Stretching zero-point energy of performic acid

Consider the 5 bonds of performic acid (SMILES O=COO), with the dihedrals O–C–O–O near 0° and C–O–O–H near 0°, leaving out all other motion: 1 is C–O (1.204 Å, a = 2.24 Å⁻¹); 2 is C–O (1.338 Å, a = 2.3 Å⁻¹); 3 is O–O (1.430 Å, a = 1.97 Å⁻¹); 4 is C–H (1.108 Å, a = 1.92 Å⁻¹); 5 is O–H (0.987 Å, a = 2.45 Å⁻¹). With Δrᵢ a bond's extension and aᵢ its Morse parameter, let xᵢ = aᵢΔrᵢ ∈ ℝ, pᵢ = −i∂/∂xᵢ and yᵢ = 1 − exp(−xᵢ). Wilson's kinetic matrix and B3LYP/def2-SVP force constants, rounded and without couplings under 0.4%, give symmetric matrices g and f. In cm⁻¹, H = p·gp + y·fy, with

p·gp = 12.3p₁² + 13p₂² + 8.18p₃² + 66.8p₄² + 107p₅² − 8.1p₁p₂ − 7.3p₁p₄ − 3.5p₂p₃ − 4p₂p₄ − 1.9p₃p₅,
y·fy = 69900y₁² + 31400y₂² + 30100y₃² + 35700y₄² + 28800y₅² + 15000y₁y₂ + 1300y₁y₃ + 3900y₁y₄ − 2200y₁y₅ + 2000y₂y₃ + 2300y₂y₄ + 1700y₂y₅ − 1200y₃y₄ + 1400y₃y₅ + 280y₄y₅.

Bound its lowest eigenvalue E. All claims are about this model, not about experiment.

Bounds, including any figure marked "at least", are rounded outwards (lower ones down, upper ones up); within lower bounds, ε and d·η/2 are rounded up, and the bonds' energies down. The percentages below come from the printed numbers.

Uncoupled, each bond would be a Morse oscillator with energy √(gᵢᵢfᵢᵢ) − gᵢᵢ/4, in all 924.163 + 635.655 + 494.159 + 1527.567 + 1728.699 = 5310.243. Since |2gᵢⱼpᵢpⱼ| ≤ ε(gᵢᵢpᵢ² + gⱼⱼpⱼ²) for ε = |gᵢⱼ|/√(gᵢᵢgⱼⱼ), and likewise for f, paying for the cross terms leaves the shares (0.551, 0.441, 0.797, 0.804, 0.967) of the gᵢᵢ and (0.759, 0.742, 0.909, 0.901, 0.917) of the fᵢᵢ. So E ≥ 597.94 + 364.04 + 420.71 + 1300.92 + 1627.18 = 4310.79, and with one quantum in bond 2 the next level is at least 5030.27.

Completing a square with any vector field F(x) gives p·gp ≥ div F − F·g⁻¹F. Take F = N(y − η) for a matrix N with diagonal d, so that div F = Σdᵢ(1 − yᵢ), and put η = f⁻¹d/2. What remains is a quadratic form, and

E ≥ tr N − d·η/2 whenever f − Nᵀg⁻¹N ⪰ 0.

For N = diag(743.4, 499.4, 432.3, 1437.2, 1750.5) that matrix has the pivots 18400, 8150, 4860, 50.5, 4.25, and E ≥ 4862.8 − 44.99. The choice N = √(gf) makes the matrix vanish. Its trace is half the sum of the harmonic frequencies 957.3, 1218.2, 1820.4, 3088.8, 3511.3, which before their rounding is at least 5298.02. It has d = (903.38, 606.96, 492.26, 1540.25, 1755.18) and η = (0.00558, 0.00650, 0.00756, 0.0211, 0.0302), whose unrounded values give d·η/2 ≤ 49.09.

From above, take the product of exp(−bᵢ(1 − mᵢ)xᵢ + bᵢyᵢ), with b = (75.39, 49.15, 60.66, 23.12, 16.41) and means ⟨y⟩ = m = (0.0057, 0.00698, 0.00761, 0.0211, 0.0302). Its energy is 2631.80 (kinetic) + 2631.14 (variances) + 49.56 (m·fm). Ritz's method multiplies it by polynomials in y. Each distance below is to the best opposite bound, 5248.93 or 5249.17, relative to the anharmonic correction 49.09.

method | bound | distance | time
N diagonal | ≥ 4817.81 | 879% | 30 ms
N on bonds that meet (15 entries) | ≥ 5184.2 | 132% | 40 ms
N full (25 entries) | ≥ 5248.93 | 0.49% | 10 ms
degree 0 (1 function) | ≤ 5312.6 | 130% | 30 ms
degree 2 (21 functions) | ≤ 5252.2 | 6.7% | 40 ms
degree 4 (126 functions) | ≤ 5249.33 | 0.81% | 40 ms
degree 6 (462 functions) | ≤ 5249.18 | 0.51% | 60 ms
degree 8 (1287 functions) | ≤ 5249.17 | 0.49% | 90 ms

Temple's inequality cannot start, since 5030.27 is 219 below the trial energy. So 5248.93 ≤ E ≤ 5249.17 for performic acid, and the uncoupled value is too high by at least 61.

Forcing some entries of N to zero, and maximizing its trace again, shows what the 5 kinds of pair with the largest |NᵢⱼNⱼᵢ| are worth; the loss is the fall in the lower bound. Couplings are relative to the geometric mean of the diagonal, and the correlation of the y's is the Ritz state's.

pairs | bonds | in g | in f | correlation | loss
(1,2) | C–O, C–O | −0.320 | 0.160 | −0.239 | 130
(1,4) | C–O, C–H | −0.127 | 0.039 | −0.078 | 95
(2,3) | C–O, O–O | −0.170 | 0.033 | −0.101 | 69
(1,5) | C–O, O–H | 0 | −0.025 | 0.015 | 13
(2,4) | C–O, C–H | −0.068 | 0.034 | −0.046 | 30

For other masses, recalculate the full N, and the Ritz value at degree 8 with b and m adapted to the new g. A deuteron on bond 4 makes g₄₄ = 35.99 and 4839.84 ≤ E ≤ 4840.10. A deuteron on bond 5 makes g₅₅ = 56.84 and 4785.16 ≤ E ≤ 4785.41. In this model deuterium therefore prefers bond 5 (O–H), by at least 54 cm⁻¹.

Gaps and ratios use the printed bounds unless stated. Intermediate decimals and uncertified values are each rounded from full precision. The final lower bound is that of the full N, kept to eight decimals.